Building the Kantorovich potential of three electrons on 8 sites of a triangular lattice

A finite lattice model has three electrons, at most one per site. Along two unit vectors at 60°, the sites are A (3,0), B (2,1), C (3,1), D (1,2), E (2,2), F (3,2), G (0,3), H (2,3):

     A
    B C
   D E F
  G   H

The Coulomb pair energy 60/r is rounded to w = 60, 35, 30, 23, 20 at squared distances r² = 1, 3, 4, 7, 9. The mean occupations are ρ = A 0.4, B 0.1, C 0.5, D 0.5, E 0.2, F 0.6, G 0.5, H 0.2. A plan is a mixture of configurations (lists of occupied sites) with these means, and V is the least mean repulsion of any plan. No quantum state with these occupations has less.

The pair energies are
   B  C  D  E  F  G  H
A 60 60 30 35 30 20 23
B    60 60 60 35 30 30
C       35 60 60 23 35
D          60 30 60 35
E             60 35 60
F                23 60
G                   30

Given any potential u on the sites, call a configuration's repulsion minus its sum of u its net energy. If c is the lowest of the 56 net energies, averaging gives V ≥ c + Σ u_i ρ_i. Start from the Fermi–Amaldi potential, 2/3 of Σ_{j≠i} w_ij ρ_j, rounded: u = A 60, B 92, C 76, D 68, E 97, F 64, G 53, H 73. The lowest is BGH, with c = 90 − 92 − 53 − 73 = −128, so V ≥ −128 + 204.1 = 76.1.

If every lowest configuration has at most k electrons in a set S, but ρ(S) > k, raising u on S by δ gains δ(ρ(S) − k), until a fuller configuration ties. Each step scans many sets for an S with a large gain. It lists the configurations that are lowest, then one that ties with them soonest and its present net energy.
1. S = ACDF has ρ = 2 but gets none from BGH. BFG has 1 there, at 88 − 92 − 64 − 53 = −121, so δ = 7. Now u = (67, 92, 83, 75, 97, 71, 53, 73), c = −128, V ≥ 90.1.
2. S = CEF has ρ = 1.3 but gets at most 1 from BFG, BGH. CEG has 2 there, at 118 − 83 − 97 − 53 = −115, so δ = 13. Now u = (67, 92, 96, 75, 110, 84, 53, 73), c = −141, V ≥ 94.
3. S = ACF has ρ = 1.5 but gets 1 from BFG, CEG. ADF has 2 there, at 90 − 67 − 75 − 84 = −136, so δ = 5. Now u = (72, 92, 101, 75, 110, 89, 53, 73), c = −146, V ≥ 96.5.
4. S = ACFGH has ρ = 2.2 but gets 2 from ADF, AEF, BFG, CEG. AFG has 3 there, at 73 − 72 − 89 − 53 = −141, so δ = 5. Now u = (77, 92, 106, 75, 110, 94, 58, 78), c = −156, V ≥ 97.5.
5. S = CFH has ρ = 1.3 but gets 1 from ADF, AEF, AFG, BFG, CEG. CDH has 2 there, at 105 − 106 − 75 − 78 = −154, so δ = 2. Now u = (77, 92, 108, 75, 110, 96, 58, 80), c = −158, V ≥ 98.1.
6. S = CF has ρ = 1.1 but gets 1 from ADF, AEF, AFG, BFG, CDH, CEG, CGH. CFG has 2 there, at 106 − 108 − 96 − 58 = −156, so δ = 2. Now u = (77, 92, 110, 75, 110, 98, 58, 80), c = −160, V ≥ 98.3.

The lowest configurations can now be mixed into ρ, and such a plan attains the bound:
probability | configuration | repulsion | sum of u
0.4 | ADF | 30 + 30 + 30 = 90 | 250
0.2 | CEG | 60 + 23 + 35 = 118 | 278
0.1 | BFG | 35 + 30 + 23 = 88 | 248
0.1 | CDH | 35 + 35 + 35 = 105 | 265
0.1 | CFG | 60 + 23 + 23 = 106 | 266
0.1 | CGH | 23 + 35 + 30 = 88 | 248
Hence V = 0.4·90 + 0.2·118 + 0.1·88 + 0.1·105 + 0.1·106 + 0.1·88 = 98.3, which is 55.04 below the mean field, Σ_{i<j} w_ij ρ_i ρ_j = 153.34. Relative to that 55.04, the gap was 40% initially, 15% after step 1, 3.3% after step 3 and 0.36% after step 5.

Other starting points would have given:
trial potential | u, rounded | lowest | V ≥ | gap
zero | 0, 0, 0, 0, 0, 0, 0, 0 | AFG, AGH | 73 | 46%
the Hartree potential Σ_{j≠i} w_ij ρ_j | 91, 138, 114, 103, 146, 96, 79, 110 | BEH | 63 | 64%
the potential of ρ less the one unit of charge nearest the site (its own first) | 55, 84, 84, 73, 98, 72, 49, 62 | BFG | 91.6 | 12%